Boundary terms in a cluster bound for the extended Hubbard model of poly(2,5-pyrazinylene methine)

An infinite chain of C5H3N2 units is modelled by one π orbital on each of the sites A, C, D, F, G (carbon); B, E (imine nitrogen). Each cell's bonds, with the far end's cell offset in brackets, are of four types:
  α: A–B, D–E, with t = 2.4
  β: A–F, C–D, with t = 2.4
  γ: B–C, E–F, with t = 2.4
  δ: D–G, G–A(1), with t = 2.2
Coordination numbers are 3 for A and D, and 2 for B, C, E, F and G.

  H = Σ_bonds [−t T_ij + V q_i q_j] + Σ_sites [(U/2) q_i² + ε q_i],

with T_ij = Σ_σ (c†_iσ c_jσ + h.c.) and q_i = n_i − 1. Here V = 1.5 and U = 6; ε = 0 on A, C, D, F and G; ε = −1.2 on B and E. Energies are in eV. There is n = 1 electron per site, and e is the ground-state energy per site.

Take the cluster B0 C0 D0 E0 F0 G0, with sites numbered 1 to 6 in that order. Sites are named by position, so B1 is site B of cell 1. Which equalities between the means of equivalent operators raise its lower bound on e most, starting from equal weights?

Bounds are rounded outwards (lower ones down, upper ones up). Gaps and percentages come from the printed numbers.

Averaging a ground state over the lattice's symmetries keeps its energy and gives equivalent terms equal means. The equivalent sites are A ~ D, B ~ E and C ~ F. So if a cluster operator h has the same total coefficient, for each type of term, as one cell of H − μ Σ q_i, then 7e = ⟨h⟩, which is at least the lowest level λ of h over all sectors of particle number and Sᶻ. Each bound has its own best μ, and a cluster's means refer to a mixture of the lowest states of h with the right density. The cluster has the bonds α 34, β 23, γ 12 45, δ 36. Equal weights give
  h = −4.8(T_23 + T_34) − 2.4(T_12 + T_45) − 4.4 T_36 + 6 q_3² + 3(q_1² + q_2² + q_4² + q_5² + q_6²) + 3(q_2 q_3 + q_3 q_4 + q_3 q_6) + 1.5(q_1 q_2 + q_4 q_5) − 1.2(q_1 + q_4) − μ[(q_1 + q_2 + q_4 + q_5 + q_6) + 2 q_3],
and e ≥ −2.5080 at μ ≈ 0.18. The largest sector has 400 states. Some of the means that should agree are (uncertified)
  q_1² 0.302, q_4² 0.376;
  q_1 0.108, q_4 0.080;
  q_2² 0.378, q_5² 0.294.

Upper bounds come from trial states. Uncorrelated sites, filled at random so as to minimize just the on-site terms, have energy 0. A Hartree–Fock state with no appreciable local spins and about equal densities on equivalent sites gives e ≤ −2.0286. Matrix-product states of bond dimension 16, 40 and 100 give e ≤ −2.1275, −2.1809 and −2.1932. A gap is the distance from a lower bound to −2.1932, relative to the energy 2.1932 gained over the uncorrelated sites.

If operators O₁ and O₂ are equivalent in the lattice, a multiple of O₁ − O₂ may be added to h, and the best one forces ⟨O₁⟩ = ⟨O₂⟩. We write S_i for the spin at i, X_ij = Σ_σ (c†_iσ c_jσ + h.c.)(n_i,−σ − ½) and S_ij = ½ c†_i σ c_j + h.c. (σ being the Pauli matrices). For the five types of operator whose means disagree most, among simple ones on up to three orbitals, imposing just the most violated relation gives
  q_2² T_45 − q_5² T_12, with mean 0.140: e ≥ −2.4992;
  q_4² T_12 − q_1² T_45, with mean 0.121: e ≥ −2.5019;
  q_2² − q_5², with mean 0.084: e ≥ −2.5019;
  q_5² T_14 − q_2² T_14, with mean 0.077: e ≥ −2.5022;
  q_4² − q_1², with mean 0.074: e ≥ −2.5034.
Each step below makes such trials and keeps the best, reoptimizing all coefficients. An arrow is a translation, and ~ another symmetry.
step | O₁ | O₂ | their sites | ⟨O₁⟩, ⟨O₂⟩ before | both after | lower bound | its rise as a share of the starting gap
1 | q_2² T_45 | q_5² T_12 | C0 E0 F0 ~ F0 B0 C0 | 0.595, 0.455 | 0.556 | −2.4992 | 2.8%
2 | q_4² T_12 | q_1² T_45 | E0 B0 C0 ~ B0 E0 F0 | 0.648, 0.463 | 0.602 | −2.4799 | 6.1%
3 | q_1 T_45 | q_4 T_12 | B0 E0 F0 ~ E0 B0 C0 | 0.256, 0.147 | 0.187 | −2.4781 | 0.6%
4 | q_2 T_45 | q_5 T_12 | C0 E0 F0 ~ F0 B0 C0 | −0.108, −0.214 | −0.124 | −2.4750 | 1.0%
5 | X_24 | X_51 | C0 E0 ~ F0 B0 | 0.029, 0.001 | 0.018 | −2.4743 | 0.2%
6 | X_42 | X_15 | E0 C0 ~ B0 F0 | 0.036, −0.005 | 0.023 | −2.4711 | 1.0%
7 | S_4·S_25 | S_1·S_25 | E0 C0 F0 ~ B0 C0 F0 | 0.015, −0.030 | −0.006 | −2.4704 | 0.2%
8 | q_2 T_15 | q_5 T_24 | C0 B0 F0 ~ F0 C0 E0 | 0.066, 0.055 | 0.062 | −2.4700 | 0.1%
9 | X_41 | X_14 | E0 B0 ~ B0 E0 | −0.010, −0.023 | −0.015 | −2.4698 | 0.1%
10 | q_4² | q_1² | E0 ~ B0 | 0.369, 0.361 | 0.366 | −2.4696 | 0.1%
11 | q_2² | q_5² | C0 ~ F0 | 0.368, 0.359 | 0.367 | −2.4686 | 0.3%
12 | q_4 T_15 | q_1 T_24 | E0 B0 F0 ~ B0 C0 E0 | 0.064, 0.060 | 0.062 | −2.4685 | 0.03%
13 | q_2² T_15 | q_5² T_24 | C0 B0 F0 ~ F0 C0 E0 | −0.0005, −0.005 | −0.002 | −2.4684 | 0.03%

At step 6 the largest mismatch, 0.041 between T_15 and T_24, would have gained 0.0002, against 0.0032 for the one kept. Steps 1, 2, 3, 4, 5, 6, 7, 8, 9, 12 and 13 bring in operators that h did not contain. Rounded to three decimals, the final certificate, at μ = 0.208, adds to h
  0.184(q_2² T_45 − q_5² T_12) + 0.241(q_4² T_12 − q_1² T_45) + 0.476(q_1 T_45 − q_4 T_12) + 0.358(q_2 T_45 − q_5 T_12) + 1.311(X_24 − X_51) + 1.356(X_42 − X_15) − 0.007(S_4·S_25 − S_1·S_25) + 0.338(q_2 T_15 − q_5 T_24) + 0.238(X_41 − X_14) + 1.649(q_4² − q_1²) + 1.733(q_2² − q_5²) + 0.378(q_4 T_15 − q_1 T_24) + 0.207(q_2² T_15 − q_5² T_24).
With 0, 1, 2, … electrons the lowest levels are about 36.86, 15.57, 0.23, −6.92, −12.48, −15.59, −17.279, −16.72, −14.69, −10.65, −4.98, 9.00, 29.14. The proved minimum gives e ≥ −17.2786/7 ≥ −2.4684.

Optimizing the weights of H's terms imposes 6 relations and gives −2.4735. Whole families, with P_ij = c†_i↑ c†_i↓ c_j↓ c_j↑ + h.c., Y_ij = Σ_σ (c†_iσ c_jσ + h.c.)(n_i,−σ − n_j,−σ)² and R_kij = c†_k↑ c†_k↓ (c_i↓ c_j↑ + c_j↓ c_i↑) + h.c., add to that:
family | more relations | lower bound | share of that gap closed
+ X_ij | 6 | −2.4690 | 1.6%
+ q_k² T_ij | 6 | −2.4700 | 1.2%
+ q_i q_j | 1 | −2.4709 | 0.9%
+ q_k² S_i·S_j | 6 | −2.4709 | 0.9%
+ S_i·S_j | 2 | −2.4717 | 0.6%
+ S_k·S_ij | 6 | −2.4718 | 0.6%
+ R_kij | 6 | −2.4719 | 0.6%
+ P_ij | 2 | −2.4724 | 0.4%
+ q_k T_ij | 6 | −2.4731 | 0.1%
+ T_ij | 1 | −2.4731 | 0.1%
+ Y_ij | 2 | −2.4732 | 0.1%
+ q_k S_i·S_j | 6 | −2.4733 | 0.1%
+ q_i q_j² | 6 | −2.4733 | 0.1%
+ q_i² q_j² | 2 | −2.4733 | 0.1%
+ q_k q_i q_j | 2 | −2.4733 | 0.1%
+ the families on up to two orbitals together | 22 | −2.4682 | 1.9%
+ the families on up to three orbitals together | 60 | −2.4681 | 1.9%
The first eight families' largest mismatches at the optimized weights are X_24 0.025 against X_51 −0.004; q_4² T_15 0.033 against q_1² T_24 0.002; q_2 q_4 0.0005 against q_1 q_5 −0.025; q_5² S_1·S_4 0.001 against q_2² S_1·S_4 −0.006; S_1·S_5 0.027 against S_2·S_4 0.014; S_4·S_25 0.008 against S_1·S_25 −0.017; R_125 0.024 against R_425 −0.006; P_24 −0.004 against P_15 −0.017.
The last row took 3 s from a warm start, and the 13 chosen relations reach 99.2% of its gain over their starting point.

The gap 0.2749 of the best bound splits among the terms of H by the difference of their uncertified means:
term | coefficient per site | mean in the bound | in the best trial state | part of the gap
q_i² on A and D | 6/7 | 0.417 | 0.398 | −0.016
q_i² on G | 3/7 | 0.391 | 0.306 | −0.036
T_ij on α bonds | −24/35 | 0.901 | 1.038 | −0.094
q_i q_j on α bonds | 3/7 | −0.110 | −0.136 | −0.011
T_ij on β bonds | −24/35 | 0.904 | 1.039 | −0.093
q_i q_j on β bonds | 3/7 | −0.111 | −0.130 | −0.008
T_ij on γ bonds | −24/35 | 1.648 | 1.393 | 0.175
q_i q_j on γ bonds | 3/7 | −0.271 | −0.205 | 0.028
T_ij on δ bonds | −22/35 | 1.454 | 1.012 | 0.278
q_i q_j on δ bonds | 3/7 | −0.231 | −0.121 | 0.047
Three smaller terms, not listed, make up 0.005.

Result: −2.4681 ≤ e ≤ −2.1932 eV, a gap of 13%. The lower bound comes from adding the families on up to three orbitals together, by a separate certificate that is not shown. The best mean-field energy found, −2.0286, is too high by 0.1646 to 0.4395.